Charge transfer with three strictly correlated electrons on 6 sites of a triangular lattice

A finite lattice model has three electrons, at most one per site. Along two unit vectors at 60°, the sites are A (1,0), B (2,0), C (0,1), D (1,1), E (2,1), F (0,2):

   A B
  C D E
   F

The Coulomb pair energy 120/r is rounded to w = 120, 69, 60 at squared distances r² = 1, 3, 4. For 0 ≤ x ≤ 0.8 the mean occupations are ρ = A 0.2 + x, B 0.1 + x, C 1 − x, D 0.5, E 0.2, F 1 − x. A plan is a mixture of configurations (lists of occupied sites) with these means, and V(x) is the least mean repulsion of any plan.

The pair energies are
    B   C   D   E   F
A 120 120 120  69  69
B      69 120 120  60
C         120  60 120
D             120 120
E                  69

Lower bounds. For a potential u on the sites, let c be the least of repulsion minus summed u over the 20 configurations. Averaging over a plan gives V(x) ≥ c + Σ u_i ρ_i(x), a line of slope u_A + u_B − u_C − u_F. Each u below is optimal at the stated x, and a configuration that attains c is in brackets.
1. At x = 0, u = (60, 0, 111, 111, 0, 60) has c = 360 − 282 = 78 (ACD) and Σuρ = 238.5 − 111x, so V ≥ 316.5 − 111x.
2. At x = 0.8, u = (120, 120, 60, 111, 60, 0) has c = 309 − 300 = 9 (ABC) and Σuρ = 163.5 + 180x, so V ≥ 172.5 + 180x.
3. Lines 1 and 2 cross at x ≈ 0.49, where u = (84, 42, 84, 102, 0, 42) has c = 249 − 168 = 81 (ABF) and Σuρ = 198, so V ≥ 279.
4. Lines 1 and 3 cross at x ≈ 0.34, where u = (60, 9, 102, 111, 0, 51) has c = 360 − 273 = 87 (ACD) and Σuρ = 221.4 − 84x, so V ≥ 308.4 − 84x.
5. Lines 2 and 3 cross at x ≈ 0.59, where u = (102, 51, 51, 111, 0, 0) has c = 360 − 264 = 96 (ABD) and Σuρ = 132 + 102x, so V ≥ 228 + 102x.
6. Lines 2 and 5 cross at x ≈ 0.71, where u = (111, 111, 60, 111, 51, 0) has c = 309 − 282 = 27 (ABC) and Σuρ = 159 + 162x, so V ≥ 186 + 162x.

Upper bounds. At both ends, and wherever the highest line changes, a plan attains it:
x = 0: 0.5 CDF + 0.2 ACF + 0.2 CEF + 0.1 BCF costs 0.5·360 + 0.2·309 + 0.2·249 + 0.1·249 = 316.5.
Lines 1 and 4, x = 8.1/27 = 0.3: 0.4 BCF + 0.3 ADF + 0.1 ACD + 0.1 ACE + 0.1 CDE costs 0.4·249 + 0.3·309 + 0.1·360 + 0.1·249 + 0.1·300 = 283.2.
Lines 4 and 3, x = 29.4/84 = 0.35: 0.35 ADF + 0.3 BCF + 0.2 ACE + 0.15 BCD costs 0.35·309 + 0.3·249 + 0.2·249 + 0.15·309 = 279.
Lines 3 and 5, x = 51/102 = 0.5: 0.3 ABF + 0.3 BCD + 0.2 ACE + 0.2 ADF costs 0.3·249 + 0.3·309 + 0.2·249 + 0.2·309 = 279.
Lines 5 and 6, x = 42/60 = 0.7: 0.4 ABD + 0.3 ABF + 0.2 ACE + 0.1 BCD costs 0.4·360 + 0.3·249 + 0.2·249 + 0.1·309 = 299.4.
Lines 6 and 2, x = 13.5/18 = 0.75: 0.5 ABD + 0.25 ABF + 0.15 ACE + 0.05 ABC + 0.05 BCE costs 0.5·360 + 0.25·249 + 0.15·249 + 0.05·309 + 0.05·249 = 307.5.
x = 0.8: 0.5 ABD + 0.2 ABF + 0.1 ABC + 0.1 ABE + 0.1 ACE costs 0.5·360 + 0.2·249 + 0.1·309 + 0.1·309 + 0.1·249 = 316.5.
Mixing neighbouring plans attains it in between, so V is exact throughout. Its greatest sag below its end-to-end chord is 37.5, and relative to that the largest gap was 46% with 2 lines, 25% with 3 or 4 and 1.8% with 5.

At a kink two potentials are optimal, so their difference stops a combination of counts n from fluctuating:
x | slope | in every optimal plan
0.3 | −111 → −84 | n(B) − n(CF) = −1
0.35 | −84 → 0 | 14n(B) + 11n(A) + 3n(E) − 3n(C) = 11, and also n(AB) = 1
0.5 | 0 → 102 | 3n(A) − 3n(E) − 14n(C) − 17n(F) = −14, and also n(CF) = 1
0.7 | 102 → 162 | 20n(B) + 17n(E) + 3n(AC) = 23, and also n(BE) = 1
0.75 | 162 → 180 | n(ABE) = 2
For any bias b between 0 and 102, V(x) − bx is least at x = 0.5.